A correlation in the lattice gas on the trillium lattice with two types of bond

The infinite trillium lattice has sites A, B, C and D in each cell (x,y,z). With a bare letter meaning cell 0, the bonds of type 1 are the translates of A–B, A–B(0,1,0), A–C, A–C(0,0,−1), A–D(0,1,−1), A–D(1,1,−1), B–C(−1,0,0), B–D and C–D(1,0,0); those of type 2 are the translates of B–C, B–D(0,0,−1) and C–D(1,1,0). Each site holds n = 0 or 1 particles. The Boltzmann weight has a factor (3/5)^(nᵢnⱼ) for each bond of type 1, 2^(nᵢnⱼ) for each bond of type 2 and 4^nᵢ for each site. Bound ⟨nᵢnⱼ⟩ on sites B and C(−1,0,0), averaged over the lattice's symmetries, in any periodic Gibbs state.

Bounds are rounded outwards (lower ones down, upper ones up), and the gaps between them come from the printed numbers.

Averaging over lattice symmetries keeps a state Gibbs. In a Gibbs state any finite set of free sites has Boltzmann probabilities given its boundary (the Dobrushin–Lanford–Ruelle equations), but the boundary's distribution is unknown. So any quantity's average lies between its least and greatest conditional mean, and terms that average to zero by symmetry may be added to it first. The tables give these conditional means, with one boundary state for each distinct row of means, and in each ⟨X⟩ is the wanted average.

Let site 0 = B be free, with the boundary 1 = A, 2 = A(0,−1,0), 3 = C(−1,0,0), 4 = D, 5 = C, 6 = D(0,0,−1). Take X = (n₀n₃ + n₀n₄)/2, Y = n₀, V = (n₃ + n₄ + n₅ + n₆)/4 and W = n₃n₄. By symmetry ⟨Y⟩ = ⟨V⟩ and ⟨X⟩ = ⟨W⟩.
boundary | odds 0:1 | X | Y | V | W | X + (14/15)(Y − V) − (4/19)(X − W) | X + (3/5)(Y − V) + (1/4)(X − W)
000000 | 1:4 | 0 | 4/5 | 0 | 0 | 0.747 | 0.480
000001 | 1:8 | 0 | 8/9 | 1/4 | 0 | 0.596 | 0.383
000011 | 1:16 | 0 | 16/17 | 1/2 | 0 | 0.412 | 0.265
000100 | 5:12 | 6/17 | 12/17 | 1/4 | 0 | 0.704 | 0.715
000101 | 5:24 | 12/29 | 24/29 | 1/2 | 0 | 0.632 | 0.714
000111 | 5:48 | 24/53 | 48/53 | 3/4 | 0 | 0.503 | 0.659
001100 | 25:36 | 36/61 | 36/61 | 1/2 | 1 | 0.761 | 0.542
001101 | 25:72 | 72/97 | 72/97 | 3/4 | 1 | 0.789 | 0.673
001111 | 25:144 | 144/169 | 144/169 | 1 | 1 | 0.745 | 491/676
010000 | 5:12 | 0 | 12/17 | 0 | 0 | 0.659 | 0.424
010001 | 5:24 | 0 | 24/29 | 1/4 | 0 | 0.539 | 0.347
010011 | 5:48 | 0 | 48/53 | 1/2 | 0 | 0.379 | 0.243
010100 | 25:36 | 18/61 | 36/61 | 1/4 | 0 | 0.550 | 0.573
010101 | 25:72 | 36/97 | 72/97 | 1/2 | 0 | 0.519 | 0.609
010111 | 25:144 | 72/169 | 144/169 | 3/4 | 0 | 0.432 | 0.594
011100 | 125:108 | 108/233 | 108/233 | 1/2 | 1 | 0.542 | 0.308
011101 | 125:216 | 216/341 | 216/341 | 3/4 | 1 | 0.602 | 0.472
011111 | 125:432 | 432/557 | 432/557 | 1 | 1 | 0.613 | 0.585
110000 | 25:36 | 0 | 36/61 | 0 | 0 | 0.551 | 0.354
110001 | 25:72 | 0 | 72/97 | 1/4 | 0 | 0.459 | 0.295
110011 | 25:144 | 0 | 144/169 | 1/2 | 0 | 833/2535 | 0.211
110100 | 125:108 | 54/233 | 108/233 | 1/4 | 0 | 0.382 | 0.418
110101 | 125:216 | 108/341 | 216/341 | 1/2 | 0 | 0.375 | 0.476
110111 | 125:432 | 216/557 | 432/557 | 3/4 | 0 | 0.330 | 0.500
111100 | 625:324 | 324/949 | 324/949 | 1/2 | 1 | 0.332 | 0.082
111101 | 625:648 | 0.509 | 0.509 | 3/4 | 1 | 0.387 | 0.242
111111 | 625:1296 | 0.6746 | 0.6746 | 1 | 1 | 0.439 | 0.398
X + (14/15)(Y − V) − (4/19)(X − W) is least at 110011, so ⟨X⟩ ≥ 833/2535. X + (3/5)(Y − V) + (1/4)(X − W) is greatest at 001111, so ⟨X⟩ ≤ 491/676.

Using every such identity gives a linear program for the boundary states' probabilities. Each row below adds one set of free sites, which replaces any that it contains. Gaps are relative to |⟨nᵢnⱼ⟩|, which is 0.601 at the last row's midpoint.
region added | unknowns | ⟨nᵢnⱼ⟩ ≥ | ⟨nᵢnⱼ⟩ ≤ | gap | time
each single site | 52 | 0.510 | 0.652 | 24% | 0.02 s
C(−1,0,0), B | 288 | 0.565 | 0.625 | 10% | 0.05 s
B, C | 560 | 0.578 | 0.619 | 6.8% | 0.2 s
A, B | 1,056 | 0.590 | 0.613 | 3.8% | 0.9 s
C(−1,0,0), B, D | 1,504 | 0.590 | 0.612 | 3.7% | 2 s

In row 3, the range is [0.141, 0.824] from one region and its own symmetries alone, [0.509, 0.630] with identities between single sites and [0.575, 0.621] with those between pairs. With the weight (3/5)^(nᵢnⱼ) changed to w^(nᵢnⱼ), row 3 gives [0.199, 0.308] at w = 1/4, [0.364, 0.458] at w = 2/5, [0.709, 0.723] at w = 3/4 and [0.774, 0.780] at w = 5/6.